Exactly solvable pieces for the spin-1 Heisenberg model on the star lattice, J = (1, 1/3)

Spins 1 sit on the infinite star lattice (3.12²). Its 2D cell has six sites (A1 to A6), and A6(0,−1) is A6 shifted by (0,−1) cells. Each cell's nine bonds form two symmetry classes:
class 1, J₁ = 1: A1–A2, A1–A3, A2–A3, A4–A5, A4–A6, A5–A6 (making triangles)
class 2, J₂ = 1/3: A1–A6(0,−1), A2–A4, A3–A5(−1,0) (making dimers)
H = Σ J Sᵢ·Sⱼ counts each bond once, with ħ = 1. Bound the ground-state energy per site, e.

Decimal bounds are rounded outwards (lower ones down, upper ones up). Gaps and percentages come from the printed numbers.

Let cₖ be the mean of ⟨S·S⟩ over class k. The classes have 1 and 1/2 bonds per site, so e = c₁ + (1/6)c₂. An operator inequality on a small piece, averaged over its symmetry copies, constrains c₁ and c₂ in any state. Minimizing e under such constraints gives a lower bound. A piece's sites are numbered as listed, and a sum of spins shares its letter with its quantum number.

Single bonds allow −2 ≤ c₁, c₂ ≤ 1, so e ≥ −7/3, with the optimum c = (−2, −2).

Stars.
(a) On the two-arm star {A1, A2, A3}, K = S₂+S₃ and T = S₁+K give S₁·K = (1/2)T(T+1) − (1/2)K(K+1) − 1, with minimum −3 at (K, T) = (2, 1) (next −2 at (1, 0), then −1 at (1, 1) and (2, 2)). Its two bonds of class 1 give 2c₁ ≥ −3, which the last optimum's −4 violates.
(b) On the three-arm star {A1, A2, A3, A6(0,−1)}, K = S₂+S₃+S₄ and T = S₁+K give S₁·K = (1/2)T(T+1) − (1/2)K(K+1) − 1, with minimum −4 at (K, T) = (3, 2) (next −3 at (2, 1), then −2 at (1, 0)). Its bonds 1–2, 1–3 (class 1) and 1–4 (class 2) give 2c₁ + c₂ ≥ −4, which the last optimum's −6 violates.
By (a) and (b), e = (1/3)(2c₁) + (1/6)(2c₁ + c₂) ≥ −1 − 2/3 = −5/3, now at c = (−3/2, −1).

Simplices.
(c) On the triangle {A1, A2, A3}, T = S₁+S₂+S₃ gives S₁·S₂ + S₁·S₃ + S₂·S₃ = (1/2)T(T+1) − 3, with minimum −3 at T = 0 (next −2 at 1, then 0 at 2). Its three bonds of class 1 give 3c₁ ≥ −3, which the last optimum's −9/2 violates.
By (b) and (c), e = (1/6)(2c₁ + c₂) + (2/9)(3c₁) ≥ −2/3 − 2/3 = −4/3, now at c = (−1, −2).

Pieces with weighted inner bonds.
(d) On the tailed triangle {A1, A6(0,−1), A2, A3}, K = S₃+S₄, L = S₂+K and T = S₁+L give S₁·L + S₃·S₄ = (1/2)T(T+1) − (1/2)L(L+1) + (1/2)K(K+1) − 3, with minimum −4 at (K, L, T) = (0, 1, 0) and (1, 2, 1) (next −3). Its bonds 1–3, 1–4, 3–4 (class 1) and 1–2 (class 2) give 3c₁ + c₂ ≥ −4, which the last optimum's −5 violates.
By (c) and (d), e = (1/6)(3c₁) + (1/6)(3c₁ + c₂) ≥ −1/2 − 2/3 = −7/6, now at c = (−1, −1).

Trial states give upper bounds.
Point the spins in a plane, with A1 at 0°, A2 at 120°, A3 at 240°, A4 at 300°, A5 at 60°, A6 at 180° in every cell. Then c₁ = cos 120° and c₂ = cos 180°, so e ≤ −2/3 < −0.6666.
Or isolate the triangles {A1, A2, A3} and {A4, A5, A6}, repeated in every cell. Rotation-averaged ground states make all other bonds vanish. On {A1, A2, A3}, the levels are those of (c). So e ≤ (−2 × 3)/6 = −1.

Each row keeps the pieces above it, except in the last column. Gaps run from the exact fractions above to the −1 of the product of pieces, relative to its magnitude.
pieces added | inequalities kept for these pieces (the strongest for each left side) | e ≥ | gap | e ≥ from these and single bonds
single bonds | 4 | −2.3334 | 133% | −2.3334
stars | 3 | −1.6667 | 67% | −1.6667
simplices | 1 | −1.3334 | 33% | −1.3334
pieces with weighted inner bonds | 6 | −1.1667 | 17% | −1.1667
The last column also rests on:
  4c₁ ≥ −4, from weights 2 (2–3) and 1 (1–2, 1–3) on the triangle {A1, A2, A3}
  for simplices, e = (1/6)c₂ + (1/3)(3c₁) ≥ −1/3 − 1 = −4/3
  for pieces with weighted inner bonds, e = (1/8)(4c₁) + (1/6)(3c₁ + c₂) ≥ −1/2 − 2/3 = −7/6
Of the inequalities kept in all rows together, five aren't printed above, as no bound in the table needs them.

So −1.1667 ≤ e ≤ −1.0000. The product of pieces, with c = (−1, 0), leaves slack 0 in (c) and 1 in (d). Multiplied by 1/6 and 1/6, that is 0% and 100% of the gap of 1/6. With e ≤ −1, single bonds and the lettered inequalities force −1.000 ≤ c₁ ≤ −0.666; c₂ ≤ 0.000.

Varying J₂ alone also uses:
  5c₁ + 2c₂ ≥ −7, from weights 2 (1–2, 1–3, 1–4) and 1 (3–4) on the tailed triangle {A1, A6(0,−1), A2, A3}
The bound is then a broken line:
J₂ | optimal c | e ≥
0 to 4/5 | (−1, −1) | −1 − (1/2)J₂
4/5 to 2 | (−3/5, −2) | −3/5 − J₂